Spin conditions in density-matrix bounds: AlSi⁺, (4e, 6o)

The bond length is set to 2.42 Å. H is the Coulomb Hamiltonian of 4 electrons in the 6 natural orbitals of a CASSCF/cc-pVDZ solution, averaged equally over ³A₂ and ¹A₁, with 11 inner orbitals (7 a₁, 2 b₁, 2 b₂) kept full. This finite model is defined by its integrals in double precision, and its lower bounds say nothing about the continuum.

Orbitals (C2v labels; main atomic weights):
1 (a₁): mixed σ; Al 3s 54%, Si 3s 24%
2 (b₁), 3 (b₂): π; Si 3p 72%, Al 3p 27%
4 (a₁): σ; Si 3p 47%, Al 3p 32%
5 (b₁), 6 (b₂): π*; Al 3p 69%, Si 3p 27%

The determinant Φ with occupations |211000⟩ and unpaired spins up lies at −530.4992 hartree. E is H's lowest triplet eigenvalue, in millihartree (mEh) from there, and −E will be called the correlation energy. How much does each way of imposing the spin tighten the lower bound, and can the bounds order the triplet and the singlet of this H?

Energy bounds are rounded outwards (lower ones down, upper ones up). The gaps and percentages that follow come from the printed numbers.

⟨H⟩ is linear in the one- and two-electron density matrices (the moments), so its minimum under conditions that every state obeys is a lower bound, here certified in interval arithmetic. The minimizing moments are called the optimum. With annihilators a, occupations n = a†a and their total N, ⟨B†B⟩ ≥ 0 for any linear combination B of monomials aa (D), a†a† (Q) or a†a (G). For aaa (T1) or a†aa (T2), the three-electron terms cancel in ⟨B†B + BB†⟩ ≥ 0. T2′ is ⟨B†B + CC†⟩ ≥ 0, where C is of type a†aa and B adds single annihilators to it.

Full CI (28 ³A₂ functions) gives a state Ψ with the leading weights |211000⟩ 0.906, |011200⟩ 0.032, |101110⟩ 0.017, |110101⟩ 0.017, |011020⟩ 0.0064, |011002⟩ 0.0064 and occupations 1.866, 0.975, 0.975, 0.107, 0.039, 0.039. Ψ proves E ≤ −50.499 and is numerically exact, so a lower bound's gap to that is its own slack. The lowest singlet (¹A₁, led by |220000⟩ 0.448, |202000⟩ 0.448) is at most −24.304 and the lowest quintet (⁵A₂, led by |111100⟩ 0.976, |100111⟩ 0.022) is at most 29.8.

With only ⟨X(N − 4)⟩ = 0, for X = 1 or a†a, every spin is admitted. ⟨X(S_z − 1)⟩ = 0 admits every S ≥ 1. ⟨S²⟩ = 2 on spin-averaged moments admits mixtures, such as 2/3 singlet and 1/3 quintet (2/3×0 + 1/3×6 = 2). Those trial states give 2/3×(−24.304) + 1/3×29.8 ≈ −6.3, which is above E, so this mixture does no harm. One can also fix ⟨S²⟩ together with any S_z of the triplet. In the top component, S_z = 1, which is Ψ's and has 3 ↑ and 1 ↓ electrons, ⟨S₋S₊⟩ = 2 − 1×2 = 0, so ⟨XS₊⟩ = 0 as well.

Lower bounds on E, with gaps over the correlation energy:
imposed | moments | DQG | DQG+T1 | DQG+T1+T2′ | seconds | ⟨S²⟩ at DQG
no spin | 120 | −63.98 (27%) | −60.96 (21%) | −52.63 (4.2%) | 0.05/0.07/0.3 | 1.90
S², averaged | 120 | −63.50 (26%) | −60.43 (20%) | −52.235 (3.4%) | 0.05/0.08/0.3 | 2.00
S_z = 1 alone | 276 | −53.29 (5.5%) | −52.352 (3.7%) | −50.659 (0.32%) | 0.1/0.2/0.9 | 2.03
S², S_z = 0 | 276 | −61.90 (23%) | −59.08 (17%) | −51.888 (2.8%) | 0.08/0.2/0.8 | 2.00
S², S_z = 1, S₊ | 276 | −52.95 (4.9%) | −52.308 (3.6%) | −50.623 (0.25%) | 0.1/0.2/0.9 | 2.00

The top component closes 81% of the averaged DQG gap. In a true triplet, the projection theorem gives that component's n↑, n↓ = n/2 ± 1/2 ⟨s·S⟩ for an orbital with occupation n and spin s. At the DQG optima (uncertified):
orbital | n↑, n↓ in Ψ | top component | averaged n | averaged ⟨s·S⟩ | implied n↑, n↓
1 | 0.944, 0.923 | 0.942, 0.915 | 1.834 | 0.008 | 0.921, 0.913
2 | 0.973, 0.002 | 0.962, 0.003 | 0.937 | 0.948 | 0.943, −0.006
3 | 0.973, 0.002 | 0.962, 0.003 | 0.937 | 0.948 | 0.943, −0.006
4 | 0.051, 0.056 | 0.064, 0.061 | 0.185 | 0.084 | 0.135, 0.051
5 | 0.030, 0.009 | 0.035, 0.009 | 0.053 | 0.006 | 0.030, 0.024
6 | 0.030, 0.009 | 0.035, 0.009 | 0.053 | 0.006 | 0.030, 0.024
No triplet has n₂↓ = −0.006 or n₃↓ = −0.006.

With S_z = 1 alone, the DQG optimum breaks ⟨XS₊⟩ = 0 for X = a†₄↓a₄↑.
term of XS₊ | Ψ | that optimum
a†₁↑a†₄↓a₄↑a₁↓ | −0.012 | −0.009
a†₂↑a†₄↓a₄↑a₂↓ | 0.000 | 0.001
a†₃↑a†₄↓a₄↑a₃↓ | 0.000 | 0.001
n₄↓ − n₄↑n₄↓ | 0.023 | 0.027
a†₄↓a†₅↑a₅↓a₄↑ | −0.005 | −0.004
a†₄↓a†₆↑a₆↓a₄↑ | −0.005 | −0.004
sum | 0.001 (0 before rounding) | 0.012

Even in the top component, the DQG optimum violates T1, for example on orbitals 1 [mixed σ], 3 [π], 4 [σ] and 5, 6 [π*]. Take B₁ = a₆↑a₅↓a₁↑ and B₂ = a₅↓a₄↑a₃↑ (braces are anticommutators).
rounded mean of | Ψ | DQG
{B₁†, B₁} = n₁↑n₅↓n₆↑ + (1−n₁↑)(1−n₅↓)(1−n₆↑) = 1 − n₁↑ − n₅↓ − n₆↑ + n₁↑n₅↓ + n₁↑n₆↑ + n₅↓n₆↑ | 0.0371 | 0.0353
{B₂†, B₂} = n₃↑n₄↑n₅↓ + (1−n₃↑)(1−n₄↑)(1−n₅↓) | 0.0191 | 0.0209
{B₁†, B₂} = −[n₅↓ + (1−n₅↓)]a†₁↑a†₆↑a₄↑a₃↑ = −a†₁↑a†₆↑a₄↑a₃↑ | 0.0234 | 0.0287
In the last column the cross term's size exceeds the Cauchy–Schwarz limit √(0.0353×0.0209) = 0.0272. For B = 2B₁ − 3B₂, ⟨B†B + BB†⟩ = 4×0.0353 + 9×0.0209 − 12×0.0287 = −0.0151, against 0.0395 in Ψ. Alone, this 2×2 block gives E ≥ −52.93, closing 0.8% of the gap.

There too, the DQG optimum violates T2, for example on orbitals 1 [mixed σ], 2 [π], 4 [σ] and 5 [π*]. Take B₁ = a†₁↓a₄↑a₂↑ and B₂ = a†₁↓a₅↑a₁↑.
rounded mean of | Ψ | DQG
{B₁†, B₁} = (1−n₁↓)n₂↑n₄↑ + n₁↓(1−n₂↑)(1−n₄↑) = n₁↓ − n₁↓n₂↑ − n₁↓n₄↑ + n₂↑n₄↑ | 0.0423 | 0.0454
{B₂†, B₂} = n₁↑(1−n₁↓)n₅↑ + (1−n₁↑)n₁↓(1−n₅↑) | 0.0152 | 0.0150
{B₁†, B₂} = [(1−n₁↓) + n₁↓]a†₂↑a†₄↑a₅↑a₁↑ = a†₂↑a†₄↑a₅↑a₁↑ | 0.0234 | 0.0287
In the last column the cross term's size exceeds the Cauchy–Schwarz limit √(0.0454×0.0150) = 0.0261. For B = B₁ − 2B₂, ⟨B†B + BB†⟩ = 0.0454 + 4×0.0150 − 4×0.0287 = −0.0094, against 0.0095 in Ψ. Alone, this 2×2 block gives E ≥ −52.93, closing 0.8% of the gap.

With averaged moments, the DQG optimum violates T1, for example on orbitals 1 [mixed σ], 4 [σ] and 5 [π*]. For B = a₅↑a₄↑a₁↑, {B†, B} = n₁↑n₄↑n₅↑ + (1−n₁↑)(1−n₄↑)(1−n₅↑) = 1 − n₁↑ − n₄↑ − n₅↑ + n₁↑n₄↑ + n₁↑n₅↑ + n₄↑n₅↑ has the mean 0.010 in the averaged Ψ, but −0.008 in that optimum.

The singlet is bounded with averaged moments and ⟨S²⟩ = 0. With the top component's bounds and the two trial energies, that encloses its height above the triplet.
conditions | singlet ≥ | at least | at most
DQG | −34.28 | −34.28 − (−50.499) = 16.219 | −24.304 − (−52.95) = 28.646
DQG+T1 | −33.46 | −33.46 − (−50.499) = 17.039 | −24.304 − (−52.308) = 28.004
DQG+T1+T2′ | −25.826 | −25.826 − (−50.499) = 24.673 | −24.304 − (−50.623) = 26.319
DQG proves that the triplet is the lower of the two in these orbitals, and the last rung pins the splitting to a width of 1.646, or 6.3% of the trial energies' difference.